Consistent marginals for a spin-½ Heisenberg strip with five sites, one triangle, one square and one pendant spin per cell

Each cell n ∈ ℤ has spins aₙ, bₙ, cₙ, dₙ and fₙ of length ½ (ħ = 1), and

H = Σₙ [aₙ·bₙ + aₙ·cₙ + bₙ·dₙ + cₙ·dₙ + cₙ·aₙ₊₁ + dₙ·fₙ + dₙ·aₙ₊₁].

Bound the ground-state energy per cell, e, by requiring a cluster's density matrix to look translation invariant.

Gaps and percentages come from the printed, rounded numbers, unless stated otherwise.

On the consecutive sites b₁, c₁, d₁, f₁, a₂, b₂, c₂ (written b₁…c₂), sharing each term equally among its copies gives

K = a₂·b₂ + a₂·c₂ + b₁·d₁ + c₁·d₁ + c₁·a₂ + d₁·f₁ + d₁·a₂,

whose translates add up to H. The sectors of K begin at −2.331 for total spin ½ (14 multiplets), −2.3846 for 3/2 (14), −0.975 for 5/2 (6) and 1.75 for 7/2 (1). The lowest is a root of 256λ⁴ + 512λ³ − 480λ² − 576λ + 21. So e ≥ −2.3846 (bounds are verified and rounded outwards). Averaged over translations, the true state has the same reduced density matrix (marginal) on b₁c₁ and b₂c₂, and minimizing ⟨K⟩ under that condition raises the bound to −2.3659. To see what matters, each row below requires one more operator to have the same mean on all its copies in the cluster. Each was picked for its gain and simplicity, from up to 13 tried at that step.

operator | copies' means in the previous optimal density matrix | e ≥ | part of the full gain so far
bₙ·cₙ | 0.212, 0.250 | −2.3659 | 100%

The multipliers of these conditions add terms that cancel between translates. Rounded, they give the certificate

K′ = a₂·b₂ + a₂·c₂ + b₁·d₁ + c₁·d₁ + c₁·a₂ + d₁·f₁ + d₁·a₂ − 0.7 b₁·c₁ + 0.7 b₂·c₂.

The sectors of K′ begin at −2.340 for total spin ½, −2.36631 for 3/2, −0.969 for 5/2 and 1.75 for 7/2. So e ≥ −2.3664. The last row's −2.3659 uses the multipliers before rounding, in a separate certificate.

On a₁…c₂, equal shares give −2.3548, and equal marginals on a₁b₁c₁ and a₂b₂c₂ give −2.3393.

operator | copies' means in the previous optimal density matrix | e ≥ | part of the full gain so far | lost if only this row is dropped (from unrounded values)
bₙ·cₙ | 0.203, 0.250 | −2.3429 | 77% | 87%
aₙ·bₙ | −0.487, −0.426 | −2.3420 | 83% | 23%
aₙ·cₙ | −0.423, −0.386 | −2.3393 | 100% | 18%

Rounded, the multipliers of these conditions give

K″ = 0.34 a₁·b₁ + 0.66 a₂·b₂ + 0.355 a₁·c₁ + 0.645 a₂·c₂ + b₁·d₁ + c₁·d₁ + c₁·a₂ + d₁·f₁ + d₁·a₂ − 0.435 b₁·c₁ + 0.435 b₂·c₂.

The lowest sectors of K″ begin at −2.33872 for total spin 0, −2.33923 for 1 and −1.934 for 2. So e ≥ −2.3393.

Matrix-product states of bond dimension χ give e ≤ −2.036 (χ = 2), −2.258 (χ = 4), −2.2873 (χ = 8) and −2.2875 (χ = 16 to 32). The best product state found has −1.3427, so the correlation energy is about 0.9448. The table's three lower bounds impose no condition, equal means for the terms of H, and equal marginals. The gap from the third to −2.2875 is given relative to the correlation energy.

best cluster tried of each length | states | no condition | terms of H | marginals | gap | time
a₁…a₂ | 64 | −2.484 | −2.484 | −2.484 | 21% | 0.08 s
b₁…c₂ | 128 | −2.3846 | −2.3846 | −2.3659 | 8.3% | 0.04 s
a₁…c₂ | 256 | −2.3548 | −2.353 | −2.3393 | 5.5% | 0.2 s
c₁…a₃ | 512 | −2.440 | −2.317 | −2.314 | 2.8% | 0.1 s
a₁…f₂ | 1024 | −2.427 | −2.344 | −2.302 | 1.5% | 0.4 s
a₁…a₃ | 2048 | −2.386 | −2.304 | −2.2924 | 0.52% | 1 s
f₁…a₄ | 4096 | −2.386 | −2.304 | −2.2899 | 0.25% | 6 s

Hence −2.2899 ≤ e ≤ −2.2875. The lower bound comes from the marginals on f₁…a₄, by a separate certificate that is not printed. On f₁…a₄, operators outside H close 85% of the gap left at −2.304.

uncertified mean | optimum on 7 spins | on 12 | trial state
aₙ·bₙ | −0.462 | −0.461 | −0.466
aₙ·cₙ | −0.462 | −0.445 | −0.445
bₙ·dₙ | −0.430 | −0.379 | −0.377
cₙ·dₙ | −0.315 | −0.306 | −0.311
cₙ·aₙ₊₁ | −0.239 | −0.187 | −0.173
dₙ·fₙ | −0.461 | −0.489 | −0.488
dₙ·aₙ₊₁ | 0.003 | −0.022 | −0.027
bₙ·cₙ | 0.231 | 0.233 | 0.234